How a Zeeman field on O1 polarizes the rest of fumaric acid

Fumaric acid, C₄H₄O₄, has the SMILES OC(=O)/C=C/C(=O)O, whose order numbers its heavy atoms. It is held planar, with these (y, z) in Å and their images under (y, z) → (−y, −z): O1 (−0.95, 2.80), C2 (0.07, 1.91), O3 (1.24, 2.25), C4 (−0.43, 0.51), H on O1 (−0.55, 3.69). The other hydrogens lie on the outer bisectors, with C–H = 1.09 Å. Ĥ is the Coulomb Hamiltonian of 10 π electrons (50 more are frozen) in 8 orbitals: π₁² π₂² π₃² π₄² π₅² of Hartree–Fock (RHF) in cc-pVDZ, and the 3 virtual π combinations closest to the STO-3G space. Its rounded integrals define a finite-basis problem, not the continuum one. Energies are in Eh, with totals counted from E(RHF) = −453.312 Eh. The Fock levels are π₁ −0.644 (23% each on O1 and O8), π₂ −0.636 (26% each on O1 and O8), π₃ −0.500 (24% each on O1 and O8), π₄ −0.492 (26% each on O3 and O7), π₅ −0.414 (39% each on C4 and C5), π₆ 0.122 (23% each on C4 and C5), π₇ 0.268 (32% each on C2 and C6) and π₈ 0.372 (27% each on C4 and C5). Percentages are uncertified weights of orbitals on atoms and, below, of vectors in excitations i → a of the RHF determinant (only the largest are listed).

ψ is the lowest of 600 ¹Ag states (in C₂h), with energy E₀. Let O_b be the π spin S_z on atom b, in Löwdin-orthogonalized projections of the valence STO-3G functions. Adding −εO_a to Ĥ, where a is O1, changes ⟨O_b⟩ by εR_b to first order. Bound R_b, first when b is C5. Bounds are rounded outwards. Widths are taken from the printed bounds; other table entries, intermediate steps and diagnostics use unrounded values.

As an exception, the self-response's ratio to the uncoupled one comes from the printed numbers. Its range is rounded outwards.

R_b = 2⟨f|K⁻¹|g⟩, where K = Ĥ − E₀, and f and g are O_aψ and O_bψ, both triplets. An untimed diagonalization, then verified, supplies ψ and the gap in K ⪰ Δ for each symmetry in which f has a part:
symmetry | states | lowest state | Δ | f consists of | ‖f‖ | ‖g‖ | ⟨f, g⟩
³Ag | 744 | 47% π₄ → π₆ | 0.261 | 23% π₃ → π₇ and 21% π₁ → π₇ | 0.1344 | 0.0843 | −0.0005
³Bu | 768 | 80% π₅ → π₆ | 0.187 | 24% π₂ → π₇ and 20% π₄ → π₇ | 0.1344 | 0.3992 | −0.0008

For any x and y, with residuals r = f − Kx and s = g − Ky, J = ⟨f, y⟩ + ⟨x, s⟩ is off by ⟨r|K⁻¹|s⟩. As ‖2K⁻¹ − 1/Δ‖ ≤ 1/Δ, R_b lies in 2J + (⟨r, s⟩ ± ‖r‖‖s‖)/Δ, summed over symmetries (Barnsley–Robinson). With x = y = 0 this is (−0.0004945 ± 0.1344×0.08431)/0.261 + (−0.0008223 ± 0.1344×0.3992)/0.187 ≈ [−0.34, 0.33]. Taking x = f/ω, with f's mean excitation energy ω = 0.462 and 0.462, and y likewise, gives −0.0132 + (0.0003246 ± 0.02846×0.01954)/0.261 + (−0.0007379 ± 0.02852×0.1980)/0.187 ≈ [−0.049, 0.017]. Later rows make J stationary in larger spaces: the span of O_cψ over all atoms c, or excitations of the determinant. Widths are relative to the uncertified R_b = −0.0111.
x and y | dimension | ms | 2J | centre shift | ± | R_b | relative width | R_a
x = y = 0 | 0 | 5 | 0 | −0.006 | 0.33 | [−0.34, 0.33] | 6040% | [0.00, 0.34]
x ∝ f, y ∝ g | 2 | 6 | −0.0132 | −0.0027 | 0.0323 | [−0.049, 0.017] | 595% | [0.156, 0.172]
span of all O_cψ | 7 | 6 | −0.0128 | 0.0027 | 0.0086 | [−0.019, −0.001] | 162% | [0.1619, 0.1699]
singles | 15 | 11 | −0.01 | −0.004 | 0.211 | [−0.23, 0.20] | 3870% | [0.13, 0.29]
up to doubles | 150 | 9 | −0.01 | −0.004 | 0.201 | [−0.22, 0.19] | 3690% | [0.14, 0.28]
up to triples | 600 | 12 | −0.0111 | 0.0001 | 0.011 | [−0.022, 0.001] | 207% | [0.1641, 0.1716]
up to quadruples | 1170 | 23 | −0.0111 | 0.0001 | 0.0082 | [−0.020, −0.002] | 162% | [0.1644, 0.1699]
up to quintuples | 1467 | 34 | −0.0110586 | −0.0000016 | 0.0000072 | [−0.011068, −0.011053] | 0.14% | [0.164957, 0.164981]

Pooling the symmetries, with one gap and total norms, would make the doubles' interval 1.3 times as wide. The 7 vectors made from the correlated ψ give an interval 23 times narrower than the 150 excitations of the determinant.

For all atoms, beside the uncertified sum over uncoupled RHF orbitals:
b | bonds from O1 | ⟨f, g⟩ | uncoupled | x ∝ f, y ∝ g | span of all O_cψ | up to quintuples | first of all the trial spaces to fix the sign
O1 | 0 | 0.0361 | 0.089 | [0.156, 0.172] | [0.1619, 0.1699] | [0.164957, 0.164981] | x ∝ f, y ∝ g
C2 | 1 | −0.0213 | −0.044 | [−0.063, −0.011] | [−0.034, −0.016] | [−0.025672, −0.025621] | x ∝ f, y ∝ g
O3 | 2 | −0.0138 | −0.038 | [−0.151, −0.113] | [−0.148, −0.126] | [−0.135135, −0.135103] | x ∝ f, y ∝ g
C4 | 2 | 0.0003 | 0.001 | [−0.021, 0.044] | [−0.003, 0.016] | [0.007468, 0.007483] | up to quintuples
C5 | 3 | −0.0013 | −0.006 | [−0.049, 0.017] | [−0.019, −0.001] | [−0.011068, −0.011053] | span of all O_cψ
C6 | 4 | 3×10⁻⁵ | −6×10⁻⁵ | [−0.026, 0.026] | [−0.009, 0.009] | [0.000539, 0.000589] | up to quintuples
O7 | 5 | −0.0001 | −0.001 | [−0.020, 0.018] | [−0.011, 0.011] | [−0.001159, −0.001127] | up to quintuples
O8 | 5 | −8×10⁻⁶ | −0.0001 | [−0.009, 0.007] | [−0.0047, 0.0033] | [−0.000052, −0.000028] | up to quintuples

Alternation of the sign with the number of bonds provably fails at O3. By the best bounds on R_a, the self-response is 1.85 to 1.86 times the uncoupled one.